Ising model on the fcc lattice, with J₁, J₄ and h

The infinite fcc lattice consists of the integer points (x, y, z) with x + y + z even, with metric R² = x² + y² + z². Each site has a spin σ = ±1, and H = Σ J σᵢσⱼ − Σ h σᵢ, counting each pair once, with couplings labelled by symmetry class.

class | R² | example | pairs per site
1 | 2 | (0,0,0) to (1,1,0) | 6
4 | 8 | (0,0,0) to (2,2,0) | 6

Bound the ground-state energy per site, E₀, for (J₁, J₄, h) = (3, 1, 1), (−12, 11, 19), (3, −1, 3), (1, −1, 10), (3, 1, 32), (4, 1, 49), (12, 1, 82), (−8, 7, 31) and (2, 1, 13).

With spatial averages M = ⟨σ⟩ and C = ⟨σᵢσⱼ⟩, the energy per site is E = 6J₁C₁ + 6J₄C₄ − hM. An inequality that holds in every state of a small cluster can be averaged over all the cluster's symmetry images. That makes it a linear constraint on these moments in any configuration, periodic or not. Below, a, b, c, … are the values on a cluster's sites, in order, and brackets give the classes of their pairs. Each step adds a constraint that the last optimum violates, and minimizes E again. The steps were picked from a wider search, with the final certificate known.

For (3, 1, 1), E = −M + 18C₁ + 6C₄. Term by term, E ≥ −25 at the moments (M, C₁, C₄) = (1, −1, −1).
On the pair a (0,0,0), b (1,1,0) [in class 1], L₁ = ⟨(1−a)(1−b)⟩ = 1 − 2M + C₁ ≥ 0. It was −2 at the last optimum; now linear programming gives E ≥ −24 at (0, −1, −1).
On the equilateral triangle a (0,0,0), b (1,1,0), c (1,0,1) [all pairs in class 1], ⟨(a+b+c)²⟩ = 3 + 6C₁ ≥ 1, as the sum is odd, so L₂ = 1 + 3C₁ ≥ 0. It was −2; now E ≥ −37/3 at (1/3, −1/3, −1).
On (2,0,0), (0,2,0), (0,0,2) [all pairs in class 4], (a+b+c)² ≥ 1 gives L₃ = 1 + 3C₄ ≥ 0. It was −2; now E ≥ −25/3 at (1/3, −1/3, −1/3).
On the regular tetrahedron a (0,0,0), b (2,2,0), c (2,0,2), d (0,2,2) [all pairs in class 4], ⟨(a+b+c+d−1)²⟩ = 5 − 8M + 12C₄ ≥ 1, so L₄ = 1 − 2M + 3C₄ ≥ 0. It was −2/3; now E ≥ −8 at (0, −1/3, −1/3).
The certificate is E + 8 = 6L₂ + (3/2)L₃ + (1/2)L₄, in which no term is negative. From above, a search of periodic cells suggests σ = −1 only where 2x + z ≡ 0, 1 mod 4 (4-site cell, chalcopyrite-like order). Per cell 16 of 24 and 16 of 24 pairs are antiparallel, which matches the optimum, so E₀ = −8.
Relative to the ordering energy (a uniformly random configuration’s energy minus this one’s), 8, the gap went 213%, 200%, 54%, 4.2%, 0, and dropping one constraint reopens it to 150% (L₂), 38% (L₃) or 4.2% (L₄). For general couplings the multipliers are 2J₁ on L₂, (4J₄ − h)/2 on L₃ and h/2 on L₄. Varying J₄ alone, the proof holds for J₄ ≥ 1/4.

For (−12, 11, 19), E = −19M − 72C₁ + 66C₄. With L₁ to L₄, E ≥ −94 at (0, 1, −1/3).
On (0,0,0), (1,1,0), (2,2,0) [ab, bc in class 1; ac in 4], (a−b+c)² ≥ 1 gives L₅ = 1 − 2C₁ + C₄ ≥ 0. It was −4/3; now E ≥ −46 at (0, 1/3, −1/3).
The certificate is E + 46 = (1/2)L₃ + (19/2)L₄ + 36L₅. Take σ = −1 only where z ≡ 0, 1 mod 4 (4-site cell). Per cell 8 of 24 and 16 of 24 pairs are antiparallel, which matches the optimum, so E₀ = −46.
Relative to the ordering energy, 46, the gap went 104%, 0, and dropping one constraint reopens it to 2.2% (L₃), 28% (L₄) or 104% (L₅). The simpler choice of σ = +1 everywhere has moments (1, 1, 1), so the certificate's nonzero terms are L₃ = 4 and L₄ = 2, and it lies (1/2)·4 + (19/2)·2 = 21 above the lower bound.

For (3, −1, 3), E = −3M + 18C₁ − 6C₄. With L₁ to L₅, E ≥ −13 at (1/3, −1/3, 1).
On the regular tetrahedron a (0,0,0), b (1,1,0), c (1,0,1), d (0,1,1) [all pairs in class 1], ⟨(a+b+c+d−1)²⟩ = 5 − 8M + 12C₁ ≥ 1, so L₆ = 1 − 2M + 3C₁ ≥ 0. It was −2/3; now E ≥ −12 at (0, −1/3, 1).
The certificate is E + 12 = (9/2)L₂ + (3/2)L₆ + 6(1 − C₄). Take σ = −1 only where y ≡ 0 mod 2 (2-site cell, L1₀ order). Per cell 8 of 12 and 0 of 12 pairs are antiparallel, which matches the optimum, so E₀ = −12.
Relative to the ordering energy, 12, the gap went 8.3%, 0, and dropping one constraint reopens it to 75% (L₂) or 8.3% (L₆). For general couplings the multipliers are (4J₁ − h)/2 on L₂, h/2 on L₆ and −6J₄ on (1 − C₄). Varying h alone, the proof holds for 0 ≤ h ≤ 12. Above 12 the structure is beaten by σ = −1 only at (0,0,0), with periods (2,0,0), (0,2,0), (0,0,2) (4-site cell, L1₂ order), with moments (1/2, 0, 1).

For (1, −1, 10), E = −10M + 6C₁ − 6C₄. With L₁ to L₆, E ≥ −11 at (1/2, 0, 1).
The certificate is E + 11 = (9/2)L₁ + (1/2)L₆ + 6(1 − C₄). Take σ = −1 only at (0,0,0), with periods (2,0,0), (0,2,0), (0,0,2) (4-site cell, L1₂ order). Per cell 12 of 24 and 0 of 24 pairs are antiparallel, which matches the optimum, so E₀ = −11.
Relative to the ordering energy, 11, dropping one constraint reopens the gap to 27% (L₁) or 3.0% (L₆). As M = 1/2 − (3/4)L₁ + (1/4)L₆, any configuration within ε of E₀ has 1/2 − (1/6)ε ≤ M ≤ 1/2 + (1/2)ε.

For (3, 1, 32), E = −32M + 18C₁ + 6C₄. With L₁ to L₆, E ≥ −16 at (1/2, 0, 0).
On a (2,0,0), b (1,1,0), c (0,2,0), d (1,0,1), e (0,1,1), f (0,0,2), g (2,2,2), add these lines, whose means follow the arrows:
  g − 3(a + c + f) − 4(b + d + e) → −20M
  2(bd + be + de) + ab + ad + bc + ce + df + ef → 12C₁
  ac + af + cf → 3C₄
  ae + bf + cd − (bg + dg + eg) → 0, in a further class 3, with R² = 6
Over 2⁷ states the least sum is −9, so L₇ = 9 − 20M + 12C₁ + 3C₄ ≥ 0. It was −1; now E ≥ −44/3 at (2/3, 1/3, 1/9).
On (0,0,0), (2,2,0) [in class 4], L₈ = ⟨(1−a)(1−b)⟩ = 1 − 2M + C₄ ≥ 0. It was −2/9; now E ≥ −29/2 at (1/2, 1/12, 0).
The certificate is E + 29/2 = (1/4)L₄ + (3/2)L₇ + (3/4)L₈. Take σ = −1 only where 2y − z ≡ 0, 3 mod 8 (8-site cell). Per cell 22 of 48 and 24 of 48 pairs are antiparallel, which matches the optimum, so E₀ = −29/2.
Relative to the ordering energy, 29/2, the gap went 10%, 1.1%, 0, and dropping one constraint reopens it to 1.1% (L₄), 10% (L₇) or 1.1% (L₈). As C₄ = (1/2)L₄ − (1/2)L₈, any configuration within ε of E₀ has −(2/3)ε ≤ C₄ ≤ 2ε.

For (4, 1, 49), E = −49M + 24C₁ + 6C₄. With L₁ to L₈, E ≥ −117/5 at (3/5, 1/5, 1/5).
The certificate is E + 117/5 = (54/5)L₁ + (11/10)L₇ + (27/10)L₈. Take σ = −1 only where 2x + z ≡ 0 mod 5 (5-site cell, D1ₐ order). Per cell 12 of 30 and 12 of 30 pairs are antiparallel, which matches the optimum, so E₀ = −117/5.
Relative to the ordering energy, 117/5, dropping one constraint reopens the gap to 15% (L₁), 4.7% (L₇) or 2.6% (L₈). The simpler choice of σ = −1 only where 2x + z ≡ 0 mod 4 (4-site cell, D0₂₂ order) has moments (1/2, 0, 1/3), so the certificate's nonzero term is L₈ = 1/3, and it lies (27/10)·(1/3) = 9/10 above the lower bound.

For (12, 1, 82), E = −82M + 72C₁ + 6C₄. With L₁ to L₈, E ≥ −39 at (1/2, 0, 1/3).
The certificate is E + 39 = (15/2)L₁ + (27/2)L₆ + 2L₇. Take σ = −1 only where 2x + z ≡ 0 mod 4 (4-site cell, D0₂₂ order). Per cell 12 of 24 and 8 of 24 pairs are antiparallel, which matches the optimum, so E₀ = −39.
Relative to the ordering energy, 39, dropping one constraint reopens the gap to 4.3% (L₁), 23% (L₆) or 5.1% (L₇). The simpler choice of σ = −1 only where x − z ≡ 0 mod 3 (3-site cell) has moments (1/3, −1/9, −1/9), so the certificate's nonzero terms are L₁ = 2/9 and L₇ = 2/3, and it lies (15/2)·(2/9) + 2·(2/3) = 3 above the lower bound.

For (−8, 7, 31), E = −31M − 48C₁ + 42C₄. With L₁ to L₈, E ≥ −79/2 at (1/2, 1/2, 0).
On the centred triangle a (0,1,−1), b (−1,−1,0), c (0,0,0), d (1,0,1) [ac, bc, cd in 1; ab, ad, bd in 3], ⟨(a+b−c+d−1)²⟩ = 5 − 4M − 6C₁ + 6C₃ ≥ 1, so 2 − 2M − 3C₁ + 3C₃ ≥ 0. On a (2,0,0), b (1,1,0), c (0,2,0), d (0,0,2) [ab, bc in 1; bd in 3; ac, ad, cd in 4], ⟨(a−b+c+d−1)²⟩ = 5 − 4M − 4C₁ + 6C₄ − 2C₃ ≥ 1, so 2 − 2M − 2C₁ + 3C₄ − C₃ ≥ 0. Adding these two with weights 1 and 3 cancels C₃ and leaves L₉ = 8 − 8M − 9C₁ + 9C₄ ≥ 0. It was −1/2; now E ≥ −188/5 at (2/5, 7/15, −1/15).
On a (−1,0,−1), b (0,1,−1), c (1,2,−1), d (−1,−1,0), e (0,0,0), f (1,1,0), g (2,2,0), k (0,−1,1), l (1,0,1), m (2,1,1), o (1,−1,2), p (2,0,2), add:
  −2(a + b + c + d + g + k + m + o + p) → −18M
  −(ab + ae + bc + cf + de + dk + fg + gm + ko + lo + lp + mp) − 2(be + bf + ek + fm + kl + lm) − 3(ef + el + fl) → −33C₁
  3(bk + bm + km) + 2(ac + al + cl + df + do + eg + ep + fo + gp) → 27C₄
Over 2¹² states the least sum is −24, so L₁₀ = 8 − 6M − 11C₁ + 9C₄ ≥ 0. It was −2/15; now E ≥ −409/11 at (5/11, 5/11, −1/33).
The certificate is E + 409/11 = (1/11)L₄ + (3/2)L₉ + (69/22)L₁₀. Take σ = +1 everywhere. Per cell 0 of 6 and 0 of 6 pairs are antiparallel, and the moments are (1, 1, 1), so −409/11 ≤ E₀ ≤ −37. The gap, (1/11)·2 = 2/11, comes from L₄ = 2. The search did not close it.
Relative to the ordering energy, 37, the gap went 6.8%, 1.6%, 0.49%, and dropping one constraint widens it to 0.64% (L₄), 0.86% (L₉) or 1.6% (L₁₀).

For (2, 1, 13), E = −13M + 12C₁ + 6C₄. With L₁ to L₁₀, E ≥ −32/5 at (2/5, −1/15, −1/15).
On a cluster of 14 sites, optimized weights (not listed), checked on all 2¹⁴ states, give L₁₁ = 26 − 57M + 42C₁ + 9C₄ ≥ 0. It was −1/5; now E ≥ −147/23 at (9/23, −5/69, −5/69).
The certificate is E + 147/23 = (43/23)L₄ + (78/23)L₆ + (1/23)L₁₁. Take σ = −1 only where x − z ≡ 0 mod 3 (3-site cell). Per cell 10 of 18 and 10 of 18 pairs are antiparallel, and the moments are (1/3, −1/9, −1/9), so −147/23 ≤ E₀ ≤ −19/3. The gap, (1/23)·(4/3) = 4/69, comes from L₁₁ = 4/3. The search did not close it.
Relative to the ordering energy, 19/3, the gap went 1.1%, 0.92%, and dropping one constraint widens it to 19% (L₄), 20% (L₆) or 1.1% (L₁₁). The simpler choice of σ = −1 only where y ≡ 0 mod 2 (2-site cell, L1₀ order) has moments (0, −1/3, 1), so the certificate's nonzero terms are L₄ = 4 and L₁₁ = 21, and it lies (43/23)·4 + (1/23)·21 = 193/23 above the lower bound.

The searches whose results were kept took 2 s.